Ground-state bootstrap of a Fermi–Pasta–Ulam–Tsingou chain with fixed ends

On the whole of ℝ², with ħ = 1, H = 0.5p_x² + 0.25p_y² + V and
  V = 0.5[x² + (y − x)² + y²] + 0.1[x³ + (y − x)³ − y³] + [x⁴ + (y − x)⁴ + y⁴].
Bound the ground energy E₀ on both sides.

Bounds, including derived ones, are rounded outwards (lower ones down, upper ones up). Widths, growth factors and percentages come from the printed numbers, and keep two significant digits.

Expanded, V = 2x⁴ − 4x³y + 6x²y² − 4xy³ + 2y⁴ + 0.3x²y − 0.3xy² + x² − xy + y². The partial derivatives of V are
  V_x = 8x³ − 12x²y + 12xy² − 4y³ + 0.6xy − 0.3y² + 2x − y
  V_y = −4x³ + 12x²y − 12xy² + 8y³ + 0.3x² − 0.6xy − x + 2y
Stationarity, ⟨[H, O]⟩ = 0, gives
  O = xp_x: ⟨p_x²⟩ = 8⟨x⁴⟩ − 12⟨x³y⟩ + 12⟨x²y²⟩ − 4⟨xy³⟩ + 0.6⟨x²y⟩ − 0.3⟨xy²⟩ + 2⟨x²⟩ − ⟨xy⟩
  O = yp_y: ⟨p_y²⟩ = −8⟨x³y⟩ + 24⟨x²y²⟩ − 24⟨xy³⟩ + 16⟨y⁴⟩ + 0.6⟨x²y⟩ − 1.2⟨xy²⟩ − 2⟨xy⟩ + 4⟨y²⟩
  O = p_x: 8⟨x³⟩ − 12⟨x²y⟩ + 12⟨xy²⟩ − 4⟨y³⟩ + 0.6⟨xy⟩ − 0.3⟨y²⟩ + 2⟨x⟩ − ⟨y⟩ = 0
  O = p_y: −4⟨x³⟩ + 12⟨x²y⟩ − 12⟨xy²⟩ + 8⟨y³⟩ + 0.3⟨x²⟩ − 0.6⟨xy⟩ − ⟨x⟩ + 2⟨y⟩ = 0
So E₀ = ⟨ε⟩, with ε = 6x⁴ − 12x³y + 18x²y² − 12xy³ + 6y⁴ + 0.75x²y − 0.75xy² + 2x² − 2xy + 2y².

Every state has ⟨O†O⟩ ≥ 0, and the ground state also has ⟨O†[H, O]⟩ ≥ 0, as O cannot lower its energy. For O = ∂_x + W, with a polynomial W, these are ⟨P⟩ ≥ 0 and ⟨N⟩ ≥ 0, where
  P = xV_x + W² − W_x, N = ½V_xx − 2WV_x + 0.5W_x² + 0.25W_y², and likewise in the other variables, with their own ⟨p²⟩ from above as the first term of P.

From below:
  O = ∂_x + 2.2x − 0.7y + 0.1xy: P₁ = 8x⁴ − 12x³y + 12.01x²y² − 4xy³ + 1.04x²y − 0.44xy² + 6.84x² − 4.08xy + 0.49y² − 0.1y − 2.2
  O = ∂_y − 0.7x + 3y − 0.1xy: P₂ = −8x³y + 24.01x²y² − 24xy³ + 16y⁴ + 0.74x²y − 1.8xy² + 0.49x² − 6.2xy + 13y² + 0.1x − 3
  ε − 0.5P₁ − 0.25P₂ = 2x⁴ − 4x³y + 5.9925x²y² − 4xy³ + 2y⁴ + 0.045x²y − 0.08xy² − 1.5425x² + 1.59xy − 1.495y² − 0.025x + 0.05y + 1.85
This equals 1.51 + vᵀGv, where the positive pivots of G's Gaussian elimination show that it is a sum of squares:
  v = (y², xy, x², y, x, 1), G = [2, −2, 1.8, 0, −0.002, −0.78; −2, 2.3925, −2, −0.038, 0.05, 0.81; 1.8, −2, 2, −0.0275, 0, −0.79; 0, −0.038, −0.0275, 0.065, −0.015, 0.025; −0.002, 0.05, 0, −0.015, 0.0375, −0.0125; −0.78, 0.81, −0.79, 0.025, −0.0125, 0.34], pivots ≈ 2.0, 0.39, 0.28, 0.053, 0.028, 0.0075
Hence E₀ ≥ 1.51.

Give weight 1 to x and y and weight 2 to each momentum. Both conditions, for all O up to a total weight, and stationarity, for products of two such O, form a semidefinite program in the moments. Its least and greatest ⟨H⟩ bound E₀, and its duals are checked exactly. The width between the bounds is relative to the zero-point energy, E₀ − min V ≈ 1.80.

constraints | free moments | lower | upper | width | seconds
⟨V⟩ with position moments only | 14 | −0.0001 | none | — | 0.01
weight 2, without ⟨O†[H, O]⟩ ≥ 0 | 11 | 1.56 | none | — | 0.01
weight 2 (8 operators) | 15 | 1.56 | 2.17 | 0.34 | 0.02
weight 3 (16 operators) | 33 | 1.7941 | 1.812 | 0.0099 | 0.1
weight 4 (30 operators) | 50 | 1.7955196 | 1.795621 | 5.6×10⁻⁵ | 0.6
weight 5 (50 operators) | 83 | 1.79552408 | 1.79552419 | 6.1×10⁻⁸ | 2

Trial states give E₀ ≤ 1.92 (Hartree product) and E₀ ≤ 1.79552409 (44 oscillator states a variable). The bootstrap's upper bound passes the first at weight 3.

With constraints left out at weight 4, each bound's distance from the opposite end of the best interval, [1.79552408, 1.79552409], grows by the factor in brackets:

restriction | lower | upper
no O above weight 2 mixes variables | 1.7889 (×1500) | 1.810 (×150)
⟨O†O⟩ only without momenta | 1.60 (×44000) | 1.807 (×120)
⟨O†O⟩ only to weight 3 | 1.79479 (×160) | 1.7994 (×40)
no O of weight 4 acts on x | 1.79464 (×200) | 1.806 (×110)
no O of weight 4 acts on y | 1.79521 (×70) | 1.8024 (×71)

The same constraints bound other means. The further columns are uncertified.

mean of | certified at weight 4 | a loose optimum at weight 2, without ⟨O†[H, O]⟩ ≥ 0 | Hartree product state
x | [−0.000555, −0.000497] | −0.00072 | 0.0011
y | [−0.004511, −0.004463] | −0.0056 | −0.0070
x² | [0.21051, 0.21057] | 0.25 | 0.18
y² | [0.16001, 0.16007] | 0.18 | 0.13
xy | [0.05474, 0.05478] | 0.055 | 0 within 10⁻⁴
x⁴ | [0.12491, 0.12494] | 0.088 | 0.092
p_x² | [1.31846, 1.31859] | 1.09 | 1.39

The variance of x is at least 0.21, so the dipole sum rule makes its polarizability at least 4 × 0.21² ≥ 0.176. A Gaussian with variances 0.18 and 0.13, centred at (0, −0.01), gives E₀ ≤ 1.922, above the best upper bound by 7.0% of the zero-point energy. The harmonic approximation min V + ½Σω, with min V ≈ 0 and ω ≈ 0.80, 1.54, gives 1.17, which is provably too low.